Building a superpotential for the logarithmic potential for strangeonium, one function at a time

In the continuum in three dimensions, H = −2∇² + V(r), in GeV and GeV⁻¹, for two quarks of mass 0.5, with V(r) = 0.75 ln r. Bound the lowest level E with ℓ = 2 and with ℓ = 4 by factorizing H. Errors are relative to the kinetic energy.

Bounds are rounded outwards (lower ones down, upper ones up). Errors come from the printed numbers, unless stated otherwise.

For ℓ = 2 and any φ(r), let A = d/dr − 3/r + φ. On reduced radial functions H = 2A†A + L, where L = V + 2(φ′ + 6φ/r − φ²), so E ≥ inf L (Barta), as A†A ≥ 0. If the solution of Au = 0 has a finite norm and energy, it gives the upper bound ⟨L⟩. Maximizing inf L is a convex problem. Of 27 candidate terms, each step adds the one that does best and can be rounded and proved in interval arithmetic, with near ties going to the shorter formula. A few of the others, picked by rank, are compared with it, using unrounded and uncertified optima. The tables give each step's bounds, L at a few radii, and the time to round and prove the lower bound. Errors are measured from the middle of the node count's interval.

1. Alone, a constant leaves an error of 14%. Using 1/(20 + r) instead would make it 1.6 times as large, and using e^(−0.05r) instead would make it 1.8 times as large. With φ = 0.43, L = 5.16/r − 0.3698 + 0.75 ln r ≥ 1.826, tightest at r ≈ 6.9. Here u = r³ exp(−0.43r).
2. Adding 1/(10 + r) removes 99% of the error. That gain would be 98% as large with e^(−0.1r), 96% with r/(400 + r²) and under 1% with 1/r. With φ = 0.85 − 7.351/(10 + r), L = 10.2/r − 1.445 + 0.75 ln r − 88.212/(r(10 + r)) + 24.9934/(10 + r) − 93.372402/(10 + r)² ≥ 1.87711, tightest at r ≈ 5.1 and 9.9. Here u = r³ (10 + r)^(7.351) exp(−0.85r).
3. Adding r/(400 + r²) removes 54% of the error. That gain would be 61% as large with r e^(−0.0025r²), 37% with e^(−0.5r) and under 1% with 1/r. With φ = 0.98 − 8.812/(10 + r) − 2.843r/(400 + r²), L = 11.76/r − 1.9208 + 0.75 ln r − 105.744/(r(10 + r)) + 34.54304/(10 + r) − 137.678688/(10 + r)² − 39.802/(400 + r²) + 11.14456r/(400 + r²) − 100.210064r/((10 + r)(400 + r²)) − 4.793298r²/(400 + r²)² ≥ 1.87748, tightest at r ≈ 4.7 and 9.0.
4. Adding r e^(−0.25r²) removes 48% of the error. That gain would be 18% as large with r/√(4 + r²). With φ = 0.977 − 8.79/(10 + r) − 2.747r/(400 + r²) − 0.009r e^(−0.25r²), φ′ = 8.79/(10 + r)² + 2.747(20 + r)(r − 20)/(400 + r²)² + 0.0045(r² − 2)e^(−0.25r²) and L ≥ 1.87763, tightest at r ≈ 5.2 and 9.7.

A validated node count gives 1.877792451 < E < 1.877792452, with a kinetic energy near 0.375.
step | lower | error | upper | error | L(3) | L(5.3) | L(7.6) | L(10) | L(20) | time
1 | 1.826 | 14% | 1.8876 | 2.6% | 2.174 | 1.855 | 1.830 | 1.873 | 2.135 | 8 ms
2 | 1.87711 | 0.18% | 1.8777990 | 0.0017% | 1.88718 | 1.87716 | 1.87738 | 1.87712 | 1.8941 | 50 ms
3 | 1.87748 | 0.083% | 1.8777942 | 0.00047% | 1.88190 | 1.87756 | 1.87756 | 1.87753 | 1.87857 | 0.1 s
4 | 1.87763 | 0.043% | 1.87779262 | 0.000045% | 1.87878 | 1.87765 | 1.87776 | 1.87764 | 1.87828 | 0.2 s

Refitting without one term multiplies the final unrounded error by 19 (a constant), 15 (1/(10 + r)), 3.1 (r/(400 + r²)) and 2.0 (r e^(−0.25r²)). At step 3 the dual optimum (uncertified), the lowest-energy distribution that these terms can't rule out, puts probabilities 0.312, 0.683 and 0.005 at r ≈ 4.57, 9.13 and 27.9. Its ⟨r⟩ ≈ 7.80 and ⟨V⟩ ≈ 1.50 compare with the true 7.82 and 1.50.

For ℓ = 4, L = V + 2(φ′ + 10φ/r − φ²).

1. Alone, a constant leaves an error of 8.4%. Using 1/(50 + r) instead would make it 1.5 times as large, and using e^(−0.02r) instead would make it 1.6 times as large. With φ = 0.43, L = 8.6/r − 0.3698 + 0.75 ln r ≥ 2.209, tightest at r ≈ 11. Here u = r⁵ exp(−0.43r).
2. Adding 1/(20 + r) removes 98% of the error. That gain would be 99.7% as large with r/√(400 + r²). With φ = 0.903 − 15.14/(20 + r), L = 18.06/r − 1.630818 + 0.75 ln r − 302.8/(r(20 + r)) + 54.68568/(20 + r) − 428.1592/(20 + r)² ≥ 2.2399, tightest at r ≈ 10 and 21. Here u = r⁵ (20 + r)^(15.14) exp(−0.903r).
3. Adding r e^(−0.5r) removes 94% of the error. That gain would be 89% as large with 1/(2 + r). With φ = 0.8976 − 14.9596/(20 + r) − 0.0322r e^(−0.5r), L = 17.952/r − 1.61137152 + 0.75 ln r − 299.192/(r(20 + r)) + 53.71094784/(20 + r) − 0.7084e^(−0.5r) + 0.14781088r e^(−0.5r) − 417.66006432/(20 + r)² − 1.92679648r e^(−0.5r)/(20 + r) − 0.00207368r²e^(−r) ≥ 2.240604, tightest at r ≈ 8.2.

A validated node count gives 2.240646992 < E < 2.240646993, with a kinetic energy near 0.375.
step | lower | error | upper | error | L(6) | L(9.2) | L(12) | L(16) | L(20) | time
1 | 2.209 | 8.4% | 2.2468 | 1.6% | 2.407 | 2.229 | 2.211 | 2.247 | 2.307 | 8 ms
2 | 2.2399 | 0.20% | 2.2406569 | 0.0026% | 2.2519 | 2.24011 | 2.24012 | 2.24036 | 2.24002 | 50 ms
3 | 2.240604 | 0.011% | 2.24064715 | 0.000042% | 2.241079 | 2.240608 | 2.240606 | 2.240610 | 2.240832 | 0.1 s

At step 3 the dual optimum (uncertified), the lowest-energy distribution that these terms can't rule out, puts probabilities 0.299, 0.056 and 0.645 at r ≈ 8.14, 11.9 and 14.4. Its ⟨r⟩ ≈ 12.4 and ⟨V⟩ ≈ 1.86 compare with the true 12.4 and 1.87.

These factorizations alone put the excitation energy between 0.36281 and 0.36302.